Ground-state bootstrap of a soft mode with two components

On the whole of ℝ², with ħ = 1, H = ½(p_x² + p_y²) + V and
  V = (x² + y²) + 0.5(x² + y²)² − 0.5x²y² + 0.25(x³ − 3xy²) − x².
Bound the ground energy E₀ on both sides.

Bounds, including derived ones, are rounded outwards (lower ones down, upper ones up). Widths and growth factors come from the printed numbers, and keep two significant digits.

Expanded, V = 0.5x⁴ + 0.5x²y² + 0.5y⁴ + 0.25x³ − 0.75xy² + y². The ground state is invariant under y → −y. The partial derivatives of V are
  V_x = 2x³ + xy² + 0.75x² − 0.75y²
  V_y = x²y + 2y³ − 1.5xy + 2y
Stationarity, ⟨[H, O]⟩ = 0, gives
  O = xp_x: ⟨p_x²⟩ = 2⟨x⁴⟩ + ⟨x²y²⟩ + 0.75⟨x³⟩ − 0.75⟨xy²⟩
  O = yp_y: ⟨p_y²⟩ = ⟨x²y²⟩ + 2⟨y⁴⟩ − 1.5⟨xy²⟩ + 2⟨y²⟩
  O = p_x: 2⟨x³⟩ + ⟨xy²⟩ + 0.75⟨x²⟩ − 0.75⟨y²⟩ = 0
So E₀ = ⟨ε⟩, with ε = 1.5x⁴ + 1.5x²y² + 1.5y⁴ + 0.625x³ − 1.875xy² + 2y².

Every state has ⟨O†O⟩ ≥ 0, and the ground state also has ⟨O†[H, O]⟩ ≥ 0, as O cannot lower its energy. For O = ∂_x + W, with a polynomial W, these are ⟨P⟩ ≥ 0 and ⟨N⟩ ≥ 0, where
  P = xV_x + W² − W_x, N = ½V_xx − 2WV_x + 0.5|∇W|², and likewise in the other variables.

From below:
  O = ∂_x + 0.2 + 1.1x + 0.1x² − 0.7y²: P₁ = 2.01x⁴ + 0.86x²y² + 0.49y⁴ + 0.97x³ − 2.29xy² + 1.25x² − 0.28y² + 0.24x − 1.06
  O = ∂_y + 1.8y: P₂ = x²y² + 2y⁴ − 1.5xy² + 5.24y² − 1.8
  ε − 0.5P₁ − 0.5P₂ = 0.495x⁴ + 0.57x²y² + 0.255y⁴ + 0.14x³ + 0.02xy² − 0.625x² − 0.48y² − 0.12x + 1.43
This equals 1.15 + vᵀGv, where the positive pivots of G's Gaussian elimination show that it is a sum of squares:
  v = (y², x², x, 1), G = [0.255, 0.285, 0.01, −0.24; 0.285, 0.495, 0.07, −0.35; 0.01, 0.07, 0.075, −0.06; −0.24, −0.35, −0.06, 0.28], pivots ≈ 0.26, 0.18, 0.055, 0.0063
Hence E₀ ≥ 1.15.

From above:
  O = ∂_x + 2.2x: N₃ = −8.8x⁴ − 4.4x²y² − 3.3x³ + 3.3xy² + 3x² + 0.5y² + 0.75x + 2.42
  O = ∂_y + 2.3y: N₄ = −4.6x²y² − 9.2y⁴ + 6.9xy² + 0.5x² − 6.2y² − 0.75x + 3.645
  −ε − 0.22N₃ − 0.22N₄ + 0.02V_x = 0.436x⁴ + 0.48x²y² + 0.524y⁴ + 0.141x³ − 0.349xy² − 0.755x² − 0.761y² − 1.3343
This equals −1.85 + vᵀGv:
  v = (y², x², x, 1), G = [0.524, 0.24, −0.1745, −0.3805; 0.24, 0.436, 0.0705, −0.444; −0.1745, 0.0705, 0.133, 0; −0.3805, −0.444, 0, 0.5157], pivots ≈ 0.52, 0.33, 0.0055, 0.015
Hence E₀ ≤ 1.85.

Give weight 1 to x and y and weight 2 to each momentum. Both conditions, for all O up to a total weight, and stationarity, for products of two such O, form a semidefinite program in the moments. Its least and greatest ⟨H⟩ bound E₀, and its duals are checked exactly. The width between the bounds is relative to the zero-point energy, E₀ − min V ≈ 1.41.

constraints | free moments | lower | upper | width | seconds
⟨V⟩ with position moments only | 8 | −0.0033 | none | — | 0.01
weight 2, without ⟨O†[H, O]⟩ ≥ 0 | 7 | 1.20 | none | — | 0.01
weight 2 (8 operators) | 10 | 1.20 | 1.80 | 0.43 | 0.02
weight 3 (16 operators) | 20 | 1.4055 | 1.431 | 0.018 | 0.04
weight 4 (30 operators) | 30 | 1.407994 | 1.40836 | 2.6×10⁻⁴ | 0.1
weight 5 (50 operators) | 48 | 1.40800415 | 1.40800459 | 3.1×10⁻⁷ | 0.6

Trial states give E₀ ≤ 1.4132 (Hartree product) and E₀ ≤ 1.40800418 (44 oscillator states a variable). The bootstrap's upper bound passes the first at weight 4.

With constraints left out at weight 4, each bound's distance from the opposite end of the best interval, [1.40800415, 1.40800418], grows by the factor in brackets:

restriction | lower | upper
momenta appear in no product | 1.4014 (×650) | 1.75 (×960)
no O above weight 2 mixes variables | 1.4060 (×200) | 1.4165 (×24)
⟨O†O⟩ only without momenta | 1.26 (×15000) | 1.464 (×160)
⟨O†O⟩ only to weight 3 | 1.4065 (×150) | 1.4149 (×19)
no O of weight 4 acts on y | 1.40730 (×69) | 1.4159 (×22)

The same constraints bound other means. The further columns are uncertified.

mean of | certified at weight 4 | a loose optimum at weight 2, without ⟨O†[H, O]⟩ ≥ 0 | Hartree product state
x | [−0.02252, −0.02194] | −0.045 | −0.018
x² | [0.35060, 0.35158] | 0.47 | 0.35
y² | [0.25822, 0.25837] | 0.28 | 0.26
x²y² | [0.08720, 0.08752] | 0.13 | 0.089
x⁴ | [0.33795, 0.33826] | 0.22 | 0.33
p_x² | [0.73124, 0.73176] | 0.54 | 0.73

The covariance of x² and y² is in [−0.00364, −0.00301], so they are anticorrelated. O = y + 0.15xy − 0.03x²y − 0.04y³ has zero mean, ⟨O[H, O]⟩ ≤ 0.4641 and ⟨O²⟩ ≥ 0.2416, so E₁ − E₀ ≤ 1.921 (diagonalization gives 1.409). The variance of x is at least 0.35, so the dipole sum rule makes its polarizability at least 4 × 0.35² ≥ 0.490.